Electron capture from hydrogen (n = 2) into Mg¹¹⁺ (n = 17)

An electron in ℝ³ has H = −½Δ − 12/r_A − 1/r_B in atomic units, with A and B fixed R apart. In ξ = (r_A+r_B)/R and η = (r_B−r_A)/R, the level 17vπ of MgH¹²⁺ has axial angular momentum m = 1, no node in ξ and 15 nodes in η, and 18wπ has one more in η (the names are those of the united atom). How close do their energies E come for 75 ≤ R ≤ 100?

Bounds are rounded outwards (lower ones down, upper ones up). Percentages and the tables' bounds on the gap come from the printed numbers.

A's n = 17 parabolic state with n₁ = 0, n₂ = 15 has E ≈ −0.2491 − 1/R − 255/(8R²) − 1066/R³, and B's n = 2 state with n₂ = 0 has E ≈ −1/8 − 12/R + 72/R³. To order 1/R these uncertified curves meet at 11/(287/2312) = 88.6, and with all their terms at 84.3. Their combinations have 15 + 0 = 15 or 16 nodes in η.

With E = −2p²/R², 2r_Ar_B(H−E) is the sum of X = −∂(ξ²−1)∂ + 1/(ξ²−1) + p²(ξ²−1) − 13Rξ on ξ > 1 and Y = −∂(1−η²)∂ + 1/(1−η²) + p²(1−η²) − 11Rη on |η| < 1. Both levels use X's lowest eigenvalue α, with Y's 16th or 17th β. Those never coincide, so 17vπ and 18wπ can't cross. As α + β grows with p and vanishes at a level, the level is above a trial energy exactly when α + β > 0 there. On Laguerre and Legendre series, X and Y are diagonal plus a sum of squares. Dropping the squares beyond a cut gives exact floors under α and β, and zeroing the coefficients beyond it gives ceilings.
At R = 83.462 and p = 30.60273, 17vπ has α ≤ −1001.8126 and β ≤ 1001.8121, so α + β ≤ −0.0005, and 18wπ has α ≥ −1001.8127 and β ≥ 1001.8130, so α + β ≥ 0.0003. In Y, 936.5(1−η²) − 918.1η crests at η = −0.49 with the value 1161.5, 159.7 above 17vπ's β ≈ 1001.8, so the electron has to tunnel from B to A.

At 83.462, cuts at N Laguerre and L Legendre terms give:
N | L | 17vπ | 18wπ | apart by at least | time
3 | 38 | [−0.433, −0.268] | [−0.375, −0.250] | overlap | 50 ms
3 | 41 | [−0.344, −0.268] | [−0.305, −0.261] | overlap | 40 ms
4 | 45 | [−0.2714, −0.2688] | [−0.2690, −0.2681] | overlap | 50 ms
4 | 49 | [−0.268935, −0.268887] | [−0.268933, −0.268878] | overlap | 60 ms
5 | 53 | [−0.26888962, −0.26888917] | [−0.26888889, −0.26888849] | 0.00000028 | 60 ms
6 | 57 | [−0.268889209, −0.268889204] | [−0.268888528, −0.268888522] | 0.000000676 | 60 ms

From 75 to 100 the two trade places. The last column has each one's probability (uncertified) of being on B's side of the crest in Y's potential.
R | 17vπ | 18wπ | gap ≤ | on B
75 | [−0.286, −0.285] | [−0.274, −0.273] | 0.013 | >0.99, <0.01
83.461 | [−0.2688907, −0.2688906] | [−0.2688892, −0.2688891] | 1.6×10⁻⁶ | 0.94, 0.06
83.4615 | [−0.26888987, −0.26888986] | [−0.26888894, −0.26888893] | 9.4×10⁻⁷ | 0.84, 0.16
83.462 | [−0.2688892047, −0.2688892046] | [−0.2688885229, −0.2688885228] | 6.82×10⁻⁷ | 0.48, 0.52
83.4625 | [−0.26888882, −0.26888881] | [−0.26888785, −0.26888784] | 9.8×10⁻⁷ | 0.14, 0.86
83.463 | [−0.2688886, −0.2688885] | [−0.2688871, −0.2688870] | 1.6×10⁻⁶ | 0.05, 0.95
100 | [−0.264, −0.263] | [−0.246, −0.245] | 0.019 | <0.01, >0.99

A table says nothing between its rows, but the product RE falls as R grows, by the virial theorem. So on a stretch [x, y] the gap is at least (y × 18wπ's floor at y − x × 17vπ's ceiling at x)/y. For instance,
on [93.8, 100], (93.8×0.265 − 100×0.246)/100 ≥ 0.00257;
on [89.9, 93.8], (89.9×0.266 − 93.8×0.253)/93.8 ≥ 0.00194;
on [87.5, 89.9], (87.5×0.2674 − 89.9×0.2586)/89.9 ≥ 0.00166;
on [83.46202, 83.46212], (83.46202×0.26888918 − 83.46212×0.26888839)/83.46212 ≥ 4.67×10⁻⁷;
on [83.46192, 83.46202], (83.46192×0.26888929 − 83.46202×0.26888851)/83.46202 ≥ 4.57×10⁻⁷;
on [83.46182, 83.46192], (83.46182×0.26888941 − 83.46192×0.26888861)/83.46192 ≥ 4.77×10⁻⁷;
on [77.4, 79.9], (77.4×0.2802 − 79.9×0.2705)/79.9 ≥ 0.000932;
on [75, 77.4], (75×0.2851 − 77.4×0.2717)/77.4 ≥ 0.00455.
51 stretches prove a gap of at least 4.00×10⁻⁷, 72 stretches (5.1 s) prove 6.30×10⁻⁷, and 111 stretches (7.6 s) prove 6.70×10⁻⁷. So the least gap is in [6.70×10⁻⁷, 6.82×10⁻⁷], which fixes it to 1.8%; its top end is 0.00055% of hydrogen's n = 2 binding energy.

The slopes of the two series differ by 11/R² − 63.8/R³ − 3413/R⁴ = 0.00140 at R = 83.5. With that, Landau–Zener theory (no bound) gives even odds of capture in one passage at the radial speed π(6.82×10⁻⁷)²/(2 ln 2 × 0.00140) = 7.5×10⁻¹⁰.